Weighted clusters for the spin-1/2 Heisenberg model on the pendant-spin square-kagome lattice, J = (1, 1, 1, 1)

Spins 1/2 sit on the infinite square-kagome lattice with one extra site hanging from every site. Its 2D cell has twelve sites (A1, A2, B1 to B4, C1, C2, D1 to D4), and B3(0,−1) is B3 shifted by (0,−1) cells. Each cell's 18 bonds form four symmetry classes:
class 1, J₁ = 1: A1–B1, A1–B2, A1–B3(0,−1), A1–B4(0,−1), A2–B1(−1,0), A2–B2, A2–B3(−1,0), A2–B4 (making a connected net)
class 2, J₂ = 1: B1–B2, B1–B3, B2–B4, B3–B4 (making squares)
class 3, J₃ = 1: A1–C2, A2–C1 (to the pendant sites, making dimers)
class 4, J₄ = 1: B1–D1, B2–D3, B3–D4, B4–D2 (to the pendant sites, making dimers)
H = Σ J Sᵢ·Sⱼ counts each bond once, with ħ = 1. Bound the ground-state energy per site, e.

Bounds are rounded outwards (lower ones down, upper ones up). Gaps and percentages come from the printed numbers.

Let c₁, c₂, c₃, c₄ be the means of ⟨S·S⟩ over each class. Then e = (2/3)c₁ + (1/3)c₂ + (1/6)c₃ + (1/3)c₄. Adding angular momenta shows 2c₁ + c₃ ≥ −5/4 on a three-arm star (A1, B1, B2, C2), 2c₁ + c₄ ≥ −5/4 on a three-arm star (B1, A1, D1, A2(1,0)) and 2c₂ + c₄ ≥ −5/4 on a three-arm star (B1, B2, B3, D1). Multiplying by 1/6, 1/6 and 1/6 and summing gives e ≥ −0.6250.

Any state bounds e from above. These repeat a unit along the given cell vectors, perhaps with commuting or disjoint gates on top, so that interval arithmetic can evaluate them on the infinite lattice.
optimized unit | repeated by | e ≤
twelve unentangled spins | (1,0) (0,1) | −0.25 + 10⁻⁶
twelve spins with 18 commuting gates exp(−iθSᶻSᶻ), one a bond, in local axes | (1,0) (0,1) | −0.3915
one 12-site cluster | (1,0) (0,1) | −0.4343
one 12-site cluster joined by two 4-site gates | (1,0) (0,1) | −0.4482

For Anderson's cluster bound, spread one cell's total couplings, 8 for c₁, 4 for c₂, 2 for c₃ and 4 for c₄, over the matching terms in a cluster, to make an operator W. Averaged over its symmetry copies, ⟨W⟩ = 12e in the ground state, so e ≥ λ/12 for its lowest eigenvalue λ. The weights can be tuned, and other terms added with weights that cancel over equivalent places, since neither changes that average. These are six of 44 clusters tried with tuned weights, each the best trade-off of bound and simplicity in its size range, except V, picked as a weaker contrast:
I, a class-1 bond with five of its seven neighbours: A1, B1, B2, B3, A2(1,0), C2, D1
II, a class-1 bond with its seven neighbours: A1, B1, B2, B3, A2(1,0), B3(0,−1), B4(0,−1), C2, D1
III, a class-1 bond with its seven neighbours and two further sites: A1, B1, B2, B3, A2(1,0), B3(0,−1), B4(0,−1), C2, D1, B4, D3
IV, a class-1 bond with its seven neighbours and four further sites: A1, B1, B2, B3, A2(1,0), B3(0,−1), B4(0,−1), C2, D1, B4, A2, D3, D4
V, a class-2 bond with its seven neighbours and four further sites: B1, B2, A1, B3, B4, A1(0,1), C2, A2, A2(1,0), D1, D3, C1, C1(1,0)
VI, a triangle with its nine neighbours and two further sites: A1, B1, B2, C2, B3, B4, A2, A2(1,0), B3(0,−1), B4(0,−1), D1, D3, D2, D4

The table has certified lower bounds on e, with the number of free weights in brackets. The gap is from a row's best bound to the best trial state's energy, relative to that energy's magnitude, 0.4482.
cluster | sites | bonds by class | equal weights | tuned weights | added pair terms | added four-site terms | gap | seconds
I | 7 | 4+2+1+1 | −0.5517 | −0.4763 (4) | −0.4748 (8) | −0.4743 (29) | 5.8% | 0.2
II | 9 | 6+3+1+1 | −0.5664 | −0.4656 (7) | −0.4650 (15) | −0.4645 (65) | 3.6% | 1
III | 11 | 6+5+1+2 | −0.5436 | −0.4642 (10) | −0.4628 (31) | not run | 3.3% | 1
IV | 13 | 8+5+1+3 | −0.5304 | −0.4618 (13) | −0.4603 (49) | not run | 2.7% | 10
V | 13 | 8+4+3+2 | −0.5080 | −0.4713 (6) | −0.4702 (22) | not run | 4.9% | 2
VI | 14 | 8+5+1+4 | −0.5094 | −0.4615 (7) | −0.4600 (20) | not run | 2.6% | 5
On VI, tuned weights close 78% of the gap from −0.5094 and added pair terms 2.5%. The 11 sites of III beat the 13 of V by 0.0074.

Number the sites of IV from 1 to 13. Each row's terms share its weight evenly.
for | terms | equal weight | mean in a ground state of that W | tuned weight
c₁ | 1–2 | 1 | −0.102 | 2.12
c₁ | 1–3 | 1 | −0.105 | 1.96
c₁ | 1–6 | 1 | 0.000 | 0.84
c₁ | 1–7 | 1 | 0.000 | 0.86
c₁ | 2–5 | 1 | −0.251 | 0.94
c₁ | 3–11 | 1 | −0.069 | 0.77
c₁ | 4–5 | 1 | −0.258 | 0.3
c₁ | 10–11 | 1 | −0.703 | 0.21
c₂ | 2–3 | 0.8 | −0.094 | 2.04
c₂ | 2–4 | 0.8 | −0.009 | 0.98
c₂ | 3–10 | 0.8 | 0.048 | 0.75
c₂ | 4–10 | 0.8 | −0.175 | 0
c₂ | 6–7 | 0.8 | −0.750 | 0.23
c₃ | 1–8 | 2 | −0.720 | 2
c₄ | 2–9 | 4/3 | −0.642 | 2.13
c₄ | 3–12 | 4/3 | −0.714 | 1.77
c₄ | 4–13 | 4/3 | −0.632 | 0.1
Equal weights let c₁ be −0.703 on 10–11 but 0.000 on the equivalent 1–7. Tuning gives these two terms the weights 0.21 and 0.86, and both means become −0.159 in a mixture of the tuned W's lowest states. For total Sᶻ = 1/2, 3/2, 5/2, 7/2, 9/2, W's lowest levels are −5.5422, −5.5004, −5.4204, −5.2010, −3.6328, and no other sector goes below the least of them. With these rounded weights, interval Cholesky factorization proves W ≥ −5.5422, so e ≥ −0.4619. The table's −0.4618 comes from a separate certificate, with the weights tuned to seven decimals.

That optimum still tells apart operators that the lattice makes equivalent. Added terms equalize the set below, the best of up to four tried, using five of the 36 further free weights.
added terms | mean beforehand | weight
S·S on 1–4 | 0.012 | 0.0011
S·S on 1–10 | 0.048 | 0.0757
S·S on 2–11 | 0.008 | −0.0421
S·S on 3–5 | −0.005 | −0.0168
S·S on 4–11 | −0.039 | −0.0034
S·S on 5–10 | 0.037 | −0.0145
The 17 earlier weights are now 2.1025, 2.0125, 0.8714, 0.8714, 0.8833, 0.7616, 0.2861, 0.2112, 2.0136, 0.9503, 0.8111, −0.0106, 0.2356, 2, 2.0702, 1.8454, 0.0844. With this rounding, W ≥ −5.5391, so e ≥ −0.4616, a gain of 0.0003. The table's −0.4603 comes from a separate certificate, with all 49 free weights tuned to seven decimals.

The best lower bound is the table's entry for VI with added pair terms, whose certificate isn't printed. So −0.4600 ≤ e ≤ −0.4482, which is 0.1982 to 0.2100 below the unentangled state's −0.25. Diagonalizing 12 sites with periods (1,0) (0,1) gives an uncertified −0.4489.
uncertified mean | optimum of cluster VI | best trial state | difference × coefficient in e
c₁ | −0.1568 | −0.1087 | 0.0321
c₂ | −0.1276 | −0.1599 | −0.0108
c₃ | −0.6148 | −0.6640 | −0.0082
c₄ | −0.6312 | −0.6356 | −0.0015
The last column adds up to 0.0116, which differs from cluster VI's gap of 0.0118 owing to rounding.

Retuning cluster IV, without added terms, at other values of J₄ gives these bounds, beside its uncertified means:
J₄ | e ≥ | c₁ | c₂ | c₃ | c₄
0.25 | −0.3315 | −0.11 | −0.37 | −0.63 | −0.32
0.5 | −0.3666 | −0.14 | −0.26 | −0.61 | −0.49
0.75 | −0.4116 | −0.16 | −0.19 | −0.60 | −0.58
1.25 | −0.5148 | −0.15 | −0.11 | −0.63 | −0.65
1.5 | −0.5698 | −0.15 | −0.09 | −0.64 | −0.67
2 | −0.6833 | −0.13 | −0.07 | −0.66 | −0.69
Used as a trial state at another J₄, the original ground state has energy e + ((1/3)c₄)(J₄ − 1), which can't be below that row's bound. Since e ≤ −0.4482, J₄ = 2 gives c₄ ≥ (−0.6833 + 0.4482)/(1/3) ≥ −0.706 and J₄ = 0.5 gives c₄ ≤ (−0.3666 + 0.4482)/(−1/6) ≤ −0.489.